Bounds from closed walks for the Hubbard model on a chain with four-rings and four sites per cell at n = 1

Spin-½ electrons move on an infinite one-dimensional lattice with sites A, B, C and D in each cell. Each cell's bonds, with the far end's cell offset in brackets, are of five types:
  α: A–C
  β: A–D
  γ: B–C
  δ: A–A(1)
  ζ: D–D(1)
Coordination numbers are 4 for A, 1 for B, 2 for C, and 3 for D.

  H = −Σ_bonds t T_ij + Σ_sites U d_i,

with T_ij = Σ_σ (c†_iσ c_jσ + h.c.), n_i = n_i↑ + n_i↓ and d_i = n_i↑ n_i↓. Here t = 1 and U = 10. There is n = 1 electron per site, and e is the ground-state energy per site. What do closed walks prove about e and ⟨d⟩?

Bounds are rounded outwards (lower ones down, upper ones up). Gaps come from the printed bounds, as does the percentage after “at least”, which is rounded down.

The Langer–Mattis bound. The lattice is bipartite, so averaging over particle–hole conjugation makes every ⟨n_iσ⟩ = ½. Then b_iσ = (2n_i,−σ − 1)c_iσ has {b, b†} = 1 and ⟨{c, b†}⟩ = 0, so c and b obey Pauli's principle as two orbitals would. Since d = (c†b + b†c)/4 + n_σ/2, H is quadratic in them apart from U/4 per site, and a level ε of the hopping matrix gives the block [[ε, 1.25], [1.25, 0]] for each spin. Filling the negative levels gives
  e ≥ 2.5 − avg √(ε² + 6.25),
where avg is the mean over that matrix's spectrum. The Fermi sea in a staggered magnetic field ±Δ has ⟨d_i⟩ = ¼ − m_i², m_i being its staggered shift of ⟨n_i↑⟩. With |U|m² ≥ 2Δm − Δ²/|U|,
  e ≤ 2.5 + Δ²/10 − avg √(ε² + Δ²).

At wave number k the levels solve ε⁴ + (4 cos k)ε³ − (1 − 2 cos 2k)ε² − (6 cos k)ε − 1 − 2 cos 2k = 0. Let w count the walks of j steps to each site. Then Σw², averaged over the start, is M_2j = avg ε^2j.
  From A, by j:
    1: 1 on A(−1), C, D, A(1). Σw² = 4.
    2: 4 on A; 2 on D(−1), D(1); 1 on A(−2), C(−1), B, C(1), A(2). Σw² = 29.
    3: 8 on A(−1), D, A(1); 5 on C; 3 on D(−2), D(2); 1 on A(−3), C(−2), B(−1), B(1), C(2), A(3). Σw² = 241.
    4: 29 on A; 19 on D(−1), D(1); 13 on A(−2), A(2); 9 on C(−1), C(1); 5 on B; 4 on D(−3), D(3); 1 on A(−4), C(−3), B(−2), B(2), C(3), A(4). Σw² = 2126.
  From B, by j:
    1: 1 on C. Σw² = 1.
    2: 1 on A, B. Σw² = 2.
    3: 2 on C; 1 on A(−1), D, A(1). Σw² = 7.
    4: 5 on A; 2 on D(−1), B, D(1); 1 on A(−2), C(−1), C(1), A(2). Σw² = 41.
    5: 9 on A(−1), D, A(1); 7 on C; 3 on D(−2), D(2); 1 on A(−3), C(−2), B(−1), B(1), C(2), A(3). Σw² = 316.
    6: 34 on A; 21 on D(−1), D(1); 14 on A(−2), A(2); 10 on C(−1), C(1); 7 on B; 4 on D(−3), D(3); 1 on A(−4), C(−3), B(−2), B(2), C(3), A(4). Σw² = 2717.
  From C, by j:
    1: 1 on A, B. Σw² = 2.
    2: 2 on C; 1 on A(−1), D, A(1). Σw² = 7.
    3: 5 on A; 2 on D(−1), B, D(1); 1 on A(−2), C(−1), C(1), A(2). Σw² = 41.
    4: 9 on A(−1), D, A(1); 7 on C; 3 on D(−2), D(2); 1 on A(−3), C(−2), B(−1), B(1), C(2), A(3). Σw² = 316.
    5: 34 on A; 21 on D(−1), D(1); 14 on A(−2), A(2); 10 on C(−1), C(1); 7 on B; 4 on D(−3), D(3); 1 on A(−4), C(−3), B(−2), B(2), C(3), A(4). Σw² = 2717.
  From D, by j:
    1: 1 on D(−1), A, D(1). Σw² = 3.
    2: 3 on D; 2 on A(−1), A(1); 1 on D(−2), C, D(2). Σw² = 20.
    3: 8 on A; 6 on D(−1), D(1); 3 on A(−2), A(2); 2 on C(−1), C(1); 1 on D(−3), B, D(3). Σw² = 165.
    4: 20 on D; 19 on A(−1), A(1); 10 on D(−2), D(2); 9 on C; 4 on A(−3), A(3); 3 on C(−2), C(2); 2 on B(−1), B(1); 1 on D(−4), D(4). Σw² = 1463.
Carried on to j = 6, this gives M_2 = (4 + 1 + 2 + 3)/4 = 2.5, M_4 = (29 + 2 + 7 + 20)/4 = 14.5, M_6 = (241 + 7 + 41 + 165)/4 = 113.5, M_8 = (2126 + 41 + 316 + 1463)/4 = 986.5, M_10 = 8950 and M_12 = 83066.5.

In x = ε², the square root has negative even derivatives and positive odd ones. So Gauss's quadrature overestimates its mean, and Radau's, with an extra node at x = 0, underestimates it.
  One Gauss node, at M_2: e ≥ 2.5 − √(2.5 + 6.25) ≥ −0.4581.
  One Radau node, at M_4/M_2 = 5.8 with weight M_2²/M_4 = 25/58, and Δ = 4.8: 2.5 + 2.304 − (33/58) × 4.8 − (25/58)√(5.8 + 23.04) gives e ≤ −0.2418.
More nodes are zeros of the orthogonal polynomials P_(j+1) = εP_j − a_j P_(j−1), with a_j = 2.5, 3.3, 196/55, 970/539, 47905/19012, ≈3.1269. Numbers marked ≈ are rounded from exact fractions, which the later steps use. Each sum is of weight × square root, and its bound is certified from unrounded values.
  Gauss, to M_6: 11x² − 103x + 98 = 0 at 1.07483 and 8.28880; 0.80244 × 2.70644 + 0.19756 × 3.81298 ≈ 2.92505, so e ≥ −0.4251.
  Radau, to M_8, Δ = 4.8: 49x² − 547x + 948 = 0 at 2.145402 and 9.017864; 0.306962 × 4.800000 + 0.545616 × 5.018506 + 0.147422 × 5.661966 ≈ 5.046293, so e ≤ −0.2422.
  Gauss, to M_10: 388x³ − 5309x² + 16661x − 8710 = 0 at 0.65164, 3.68635 and 9.34500; 0.62053 × 2.62710 + 0.25634 × 3.15220 + 0.12313 × 3.94905 ≈ 2.92448, so e ≥ −0.4245.
  Radau, to M_12, Δ = 4.8: 8710x³ − 146414x² + 678047x − 722443 = 0 at 1.51829, 5.68920 and 9.60238; 0.22388 × 4.80000 + 0.55372 × 4.95563 + 0.12171 × 5.35996 + 0.10069 × 5.71335 ≈ 5.04629, so e ≤ −0.2422.
Walks of 16, 24 or 32 steps give −0.4245 ≤ e ≤ −0.2422, in <0.1 s. By Radau's rule the lower formula is at most −0.4244.

Anderson's bound instead spreads one cell of H − μN over equivalent terms of an operator h on the sites A0 B0 C0 D0 A1 D1, numbered from 1, and takes its lowest level over all particle numbers. Sites are named by position, so B1 is site B of cell 1. The best weights, at μ = 5, round to
  h = −T_13 − 0.57 T_14 − 0.43 T_56 − T_23 − T_15 − T_46 + 10.85 d_1 − 0.85 d_5 + 10 d_2 + 10 d_3 + 2.16 d_4 + 7.84 d_6 − 5.43 n_1 + 0.43 n_5 − 5 n_2 − 5 n_3 − 1.08 n_4 − 3.92 n_6.
With 0, 1, 2, … electrons the lowest levels are about 0.00, −6.63, −12.21, −16.51, −20.54, −21.992, −21.988, −21.983, −20.54, −16.50, −12.20, −6.62, 0.00. The proved minimum gives e ≥ [−21.9923 + 5 × 4]/4 ≥ −0.4981. A separate certificate, not shown, has less rounded coefficients, and its own minimum over all particle numbers gives −0.4970.
Below, U varies, and the best bounds' gap is relative to |upper bound|.
U | Langer–Mattis | cluster | upper bound | gap
2.5 | −0.9022 | −1.1179 | −0.7459 | 21%
5 | −0.6663 | −0.8081 | −0.4500 | 48%
10 | −0.4245 | −0.4970 | −0.2422 | 75%
20 | −0.2374 | −0.2711 | −0.1239 | 92%
40 | −0.1233 | −0.1393 | −0.0623 | 98%
The cluster is better in no row. At large U the two formulas tend to −5/|U| and −2.5/|U|.

At U = 10, a matrix-product state of bond dimension 100 improves the upper bound to −0.3068, so at least 35% of the gap between the two 32-step bounds lies on the upper side. Thus −0.4245 ≤ e ≤ −0.3068. The lower bound comes from walks of 32 steps, by a separate certificate that is not shown. Since e is concave in U with slope ⟨d⟩, the chord to U = 20 gives ⟨d⟩ ≥ (−0.2374 + 0.3068)/10 ≥ 0.006, and that to U = 5 gives ⟨d⟩ ≤ (−0.3068 + 0.6663)/5 ≤ 0.072. Uncertified, the lower formula's slope is 0.032, and the best trial state has 0.028.